Temple's inequality for a sech-type well on the line

(a) A particle on the line has H = −d²/dx² + V with V = −4 sech⁴x (ħ²/2m = 1). E₀ is its lowest energy. Enclose E₀ from the mean and variance of H in simple states, with a proved bound on the next level.
(b) As in (a), with V = −8 sech⁴x.
(c) As in (a), with V = −12 sech⁴x.

Bounds are rounded outwards (lower ones down, upper ones up), and energy variances are rounded up. Gaps and percentages come from the rounded numbers as printed.

(a) The ground state has no node, so work among even states. Put y = sech²x ∈ (0, 1], so that y′ = −2y tanh x, tanh²x = 1 − y and V = −4y².

Let E₁ be the bottom of the rest of the spectrum in this sector. The Pöschl–Teller potential V₀ = −6y has levels eₙ = −(2 − 2n)² for n < 1, and a continuum from 0. Since
  V − V₀ = 6y − 4y² = y(6 − 4y) ≥ 0
min–max gives E₁ ≥ 0.

If E₁ ≥ ρ, then (H − E₀)(H − ρ) ≥ 0, so a state of mean energy η < ρ and variance σ² gives Temple's bounds η − σ²/(ρ − η) ≤ E₀ ≤ η. Take ρ = 0.

For ψ = φ = sech²x, (H + 4)ψ = (6y − 4y²)φ. Averaging over the normalized φ², ⟨yⁿ⁺¹⟩/⟨yⁿ⟩ = 2(n + 2)/(2n + 5), so ⟨y⟩ = 4/5, ⟨y²⟩ = 24/35, ⟨y³⟩ = 64/105 and ⟨y⁴⟩ = 128/231. Then
  (ψ, (H + 4)ψ) = ⟨6y − 4y²⟩ = 24/5 − 96/35 = 72/35
  ‖(H + 4)ψ‖² = ⟨36y² − 48y³ + 16y⁴⟩ = 864/35 − 1024/35 + 2048/231 = 992/231
so η = −4 + 72/35 = −68/35 and σ² = 992/231 − (72/35)² < 0.0626. Thus E₀ ≥ −68/35 − 0.0626/(68/35) > −1.976.

So −1.976 ≤ E₀ ≤ −1.942, a gap of 1.7% of the binding energy. Numerically (uncertified) E₀ ≈ −1.9573. On the same scale the lower bound misses it by 0.96%, and the upper by 0.78%. By Eckart's inequality this state has a squared overlap of at least (ρ − η)/(ρ − E₀) ≥ (68/35)/(1.976) ≥ 0.983 with the true one.

(b) Put y = sech²x ∈ (0, 1], so that y′ = −2y tanh x, tanh²x = 1 − y and V = −8y².

The Pöschl–Teller potential V₀ = −35y/4 has levels eₙ = −(5/2 − 2n)² for n < 5/4, and a continuum from 0. Since
  V − V₀ = 35y/4 − 8y² = y(35/4 − 8y) ≥ 0
min–max gives E₁ ≥ −1/4.

Take ρ = −1/4.

For ψ = φ = sech³x, (H + 9)ψ = (12y − 8y²)φ. Averaging over the normalized φ², ⟨yⁿ⁺¹⟩/⟨yⁿ⟩ = 2(n + 3)/(2n + 7), so ⟨y⟩ = 6/7, ⟨y²⟩ = 16/21, ⟨y³⟩ = 160/231 and ⟨y⁴⟩ = 640/1001. Then
  (ψ, (H + 9)ψ) = ⟨12y − 8y²⟩ = 72/7 − 128/21 = 88/21
  ‖(H + 9)ψ‖² = ⟨144y² − 192y³ + 64y⁴⟩ = 768/7 − 10240/77 + 40960/1001 = 17664/1001
so η = −9 + 88/21 = −101/21 and σ² = 17664/1001 − (88/21)² < 0.0863. Thus E₀ ≥ −101/21 − 0.0863/(−1/4 + 101/21) > −4.82846.

For ψ = (1 + 5y/4)φ with φ = sech²x, (H + 5)ψ = (1 − 31y/4 + 17y² − 10y³)φ. Averaging over the normalized φ², ⟨yⁿ⁺¹⟩/⟨yⁿ⟩ = 2(n + 2)/(2n + 5), so ⟨y⟩ = 4/5, ⟨y²⟩ = 24/35, ⟨y³⟩ = 64/105, ⟨y⁴⟩ = 128/231, ⟨y⁵⟩ = 512/1001 and ⟨y⁶⟩ = 1024/2145. Then
  ‖ψ‖² = ⟨1 + 5y/2 + 25y²/16⟩ = 1 + 2 + 15/14 = 57/14
  (ψ, (H + 5)ψ) = ⟨1 − 13y/2 + 117y²/16 + 45y³/4 − 25y⁴/2⟩ = 1 − 26/5 + 351/70 + 48/7 − 1600/231 = 1721/2310
  ‖(H + 5)ψ‖² = ⟨1 − 31y/2 + 1505y²/16 − 567y³/2 + 444y⁴ − 340y⁵ + 100y⁶⟩ = 1 − 62/5 + 129/2 − 864/5 + 18944/77 − 174080/1001 + 20480/429 = 4769/30030
so η = −5 + (1721/2310)/(57/14) = −45304/9405 and σ² = (4769/30030)/(57/14) − (1721/9405)² < 0.00553. Thus E₀ ≥ −45304/9405 − 0.00553/(−1/4 + 45304/9405) > −4.81823.

So −4.81823 ≤ E₀ ≤ −4.81701, a gap of 0.038% of the zero-point energy (3.18). Numerically (uncertified) E₀ ≈ −4.817245. On the same scale the lower bounds −4.82846 and −4.81823 miss it by 0.35% and 0.031%, and the upper bounds −4.80952 and −4.81701 by 0.24% and 0.0074%. By Eckart's inequality the last state has a squared overlap of at least (ρ − η)/(ρ − E₀) ≥ (171811/37620)/(−1/4 + 4.81823) ≥ 0.99973 with the true one.

(c) Put y = sech²x ∈ (0, 1], so that y′ = −2y tanh x, tanh²x = 1 − y and V = −12y².

The Pöschl–Teller potential V₀ = −12y has levels eₙ = −(3 − 2n)² for n < 3/2, and a continuum from 0. Since
  V − V₀ = 12y − 12y² = 12y(1 − y) ≥ 0
min–max gives E₁ ≥ −1.

Take ρ = −1.

For ψ = φ = sech⁴x, (H + 16)ψ = (20y − 12y²)φ. Averaging over the normalized φ², ⟨yⁿ⁺¹⟩/⟨yⁿ⟩ = 2(n + 4)/(2n + 9), so ⟨y⟩ = 8/9, ⟨y²⟩ = 80/99, ⟨y³⟩ = 320/429 and ⟨y⁴⟩ = 896/1287. Then
  (ψ, (H + 16)ψ) = ⟨20y − 12y²⟩ = 160/9 − 320/33 = 800/99
  ‖(H + 16)ψ‖² = ⟨400y² − 480y³ + 144y⁴⟩ = 32000/99 − 51200/143 + 14336/143 = 84224/1287
so η = −16 + 800/99 = −784/99 and σ² = 84224/1287 − (800/99)² < 0.143. Thus E₀ ≥ −784/99 − 0.143/(−1 + 784/99) > −7.9399.

For ψ = (1 + y)φ with φ = sech³x, (H + 8)ψ = (−1 − 5y + 18y² − 12y³)φ. Averaging over the normalized φ², ⟨yⁿ⁺¹⟩/⟨yⁿ⟩ = 2(n + 3)/(2n + 7), so ⟨y⟩ = 6/7, ⟨y²⟩ = 16/21, ⟨y³⟩ = 160/231, ⟨y⁴⟩ = 640/1001, ⟨y⁵⟩ = 256/429 and ⟨y⁶⟩ = 4096/7293. Then
  ‖ψ‖² = ⟨1 + 2y + y²⟩ = 1 + 12/7 + 16/21 = 73/21
  (ψ, (H + 8)ψ) = ⟨−1 − 6y + 13y² + 6y³ − 12y⁴⟩ = −1 − 36/7 + 208/21 + 320/77 − 7680/1001 = 67/273
  ‖(H + 8)ψ‖² = ⟨1 + 10y − 11y² − 156y³ + 444y⁴ − 432y⁵ + 144y⁶⟩ = 1 + 60/7 − 176/21 − 8320/77 + 284160/1001 − 36864/143 + 196608/2431 = 5095/51051
so η = −8 + (67/273)/(73/21) = −7525/949 and σ² = (5095/51051)/(73/21) − (67/949)² < 0.0238. Thus E₀ ≥ −7525/949 − 0.0238/(−1 + 7525/949) > −7.9329.

So −7.9329 ≤ E₀ ≤ −7.9293, a gap of 0.088% of the zero-point energy (4.07). Numerically (uncertified) E₀ ≈ −7.93105. On the same scale the lower bounds −7.9399 and −7.9329 miss it by 0.22% and 0.045%, and the upper bounds −7.9191 and −7.9293 by 0.29% and 0.043%. By Eckart's inequality the last state has a squared overlap of at least (ρ − η)/(ρ − E₀) ≥ (6576/949)/(−1 + 7.9329) ≥ 0.99949 with the true one.